Bounds from concavity in the extended Hubbard model on the hyperhoneycomb lattice at n = 3/4

Spin-½ electrons move on an infinite three-dimensional lattice with sites A, B, C and D in each cell. Each cell's bonds, with the far end's cell offset in brackets, are of two types:
  α (zigzag chains): A–B, C–D, B–A(1,0,0), D–C(0,1,0)
  β (between chains): B–C, D–A(0,0,1)
Each site has three bonds.

  H = Σ_bonds [−t T_ij + V n_i n_j] + Σ_sites U d_i,

with T_ij = Σ_σ (c†_iσ c_jσ + h.c.), n_i = n_i↑ + n_i↓ and d_i = n_i↑ n_i↓. Here t = 1, V = 1 and U = 1. There are n = 3/4 electrons per site, or 3 per cell, and e is the ground-state energy per site. What do energy bounds at other values of U prove about w = ⟨∂H/∂U⟩ per site, in any ground state at U = 1?

Bounds on e and w are rounded outwards (lower ones down, upper ones up). Gaps come from the printed numbers.

Here w = ⟨d_i⟩, averaged over equivalent terms. The ground state at U = 1 is a trial state at any other U, so e(U) ≤ e(1) + (U − 1)w. A lower bound at a larger U therefore limits w from below, and one at a smaller U from above.

Lower bounds come from Anderson's argument. In a symmetry-averaged state equivalent terms have equal means, so one cell of H − μ Σ n_i has the same mean as any cluster operator h with the same total coefficient for each type of term. That mean is at least the lowest level of h over all particle numbers. All sites are equivalent. The coefficients are optimized on the sites A000 B000 C000 A100, and then on A001 B001 C001 C100 D100 A101 B101 C110, there with T_ij and S_i·S_j allowed on further pairs (S_i the spin at i), in 15 s a point. Sites are named by position, so B100 is site B of cell (1,0,0). Upper bounds are from mean-field states or rods in matrix-product states of bond dimension up to 64. The gap between the two is given relative to the energy that the upper bound gains over uncorrelated sites, filled at random so as to minimize just the on-site terms.

At U = 1, with sites numbered from 1 as listed, the coefficients on four sites, at μ = 1.668, round to
  h = −4(T_12 + T_24)/2 − 2 T_23 + 2.023(d_1 + d_4)/2 + 0.965 d_2 + 1.012 d_3 + 4(n_1 n_2 + n_2 n_4)/2 + 2 n_2 n_3 − 3.228(n_1 + n_4)/2 − 1.83 n_2 − 1.614 n_3.
With 0, 1, 2, … electrons the lowest levels are about 0.00, −5.19, −9.090, −8.89, −9.091, −8.99, −9.092, 2.20, 14.66. The proved minimum gives e ≥ [−9.0916 + 1.668 × 3]/4 ≥ −1.022.

At U = 2, the coefficients on four sites, at μ = 2.18, round to
  h = −4(T_12 + T_24)/2 − 2 T_23 + 1.86(d_1 + d_4)/2 + 5.21 d_2 + 0.93 d_3 + 4(n_1 n_2 + n_2 n_4)/2 + 2 n_2 n_3 − 3.31(n_1 + n_4)/2 − 3.75 n_2 − 1.66 n_3.
The levels are about 0.00, −6.32, −9.980, −9.81, −9.979, −9.86, −9.977, 0.03, 14.56. The proved minimum gives e ≥ [−9.9804 + 2.18 × 3]/4 ≥ −0.861. A separate certificate, not shown, has less rounded coefficients, and its own minimum over all particle numbers gives −0.860.

The table's other lower bounds, including all those on 8 sites, come from separate certificates that are not shown. Unless stated otherwise, what follows uses the better lower bound in each row.
U | lower bound, 4 sites | lower bound, 8 sites | upper bound | uncorrelated sites | gap
0 | −1.261 | −1.013 | – | – | –
0.25 | −1.167 | −0.964 | – | – | –
0.5 | −1.117 | −0.919 | −0.668 | 0.844 | 17%
0.75 | −1.068 | −0.875 | – | – | –
1 | −1.022 | −0.834 | −0.589 | 0.844 | 17%
1.5 | −0.937 | −0.756 | – | – | –
2 | −0.860 | −0.686 | −0.447 | 0.844 | 19%
3 | −0.735 | −0.568 | – | – | –
4 | −0.629 | −0.475 | – | – | –

The chords from U = 1 are:
  to 0: w ≤ (−0.589 + 1.013) ≤ 0.424
  to 0.25: w ≤ (−0.589 + 0.964)/0.75 ≤ 0.500
  to 0.5: w ≤ (−0.589 + 0.919)/0.5 ≤ 0.660
  to 0.75: w ≤ (−0.589 + 0.875)/0.25 ≤ 1.144
  to 1.5: w ≥ (−0.756 + 0.589)/0.5 ≥ −0.334
  to 2: w ≥ (−0.686 + 0.589) ≥ −0.097
  to 3: w ≥ (−0.568 + 0.589)/2 ≥ 0.010
  to 4: w ≥ (−0.475 + 0.589)/3 ≥ 0.038
So 0.038 ≤ w ≤ 0.424, from U = 4 and 0. The trial state has 0.151 (uncertified). With four sites the range is −0.014 to 0.672. The short chord to 1.5 is not the best, and over so small a step the gap 0.245 amounts to 0.49 in w.

At U = 0.5 the best chords go to 4 and 0: w ≥ (−0.475 + 0.668)/3.5 ≥ 0.055 and w ≤ (−0.668 + 1.013)/0.5 ≤ 0.690, against 0.172 in the trial state.
At U = 2 the best chords go to 4 and 0: w ≥ (−0.475 + 0.447)/2 ≥ −0.014 and w ≤ (−0.447 + 1.013)/2 ≤ 0.283, against 0.141 in the trial state.
These two ranges overlap, so they do not prove that w changes at all. Concavity also fills in the table: e(1.25) is at least the average of −0.834 and −0.756, so at least −0.795, and at most −0.589 + 0.25 × (0.424) ≤ −0.483.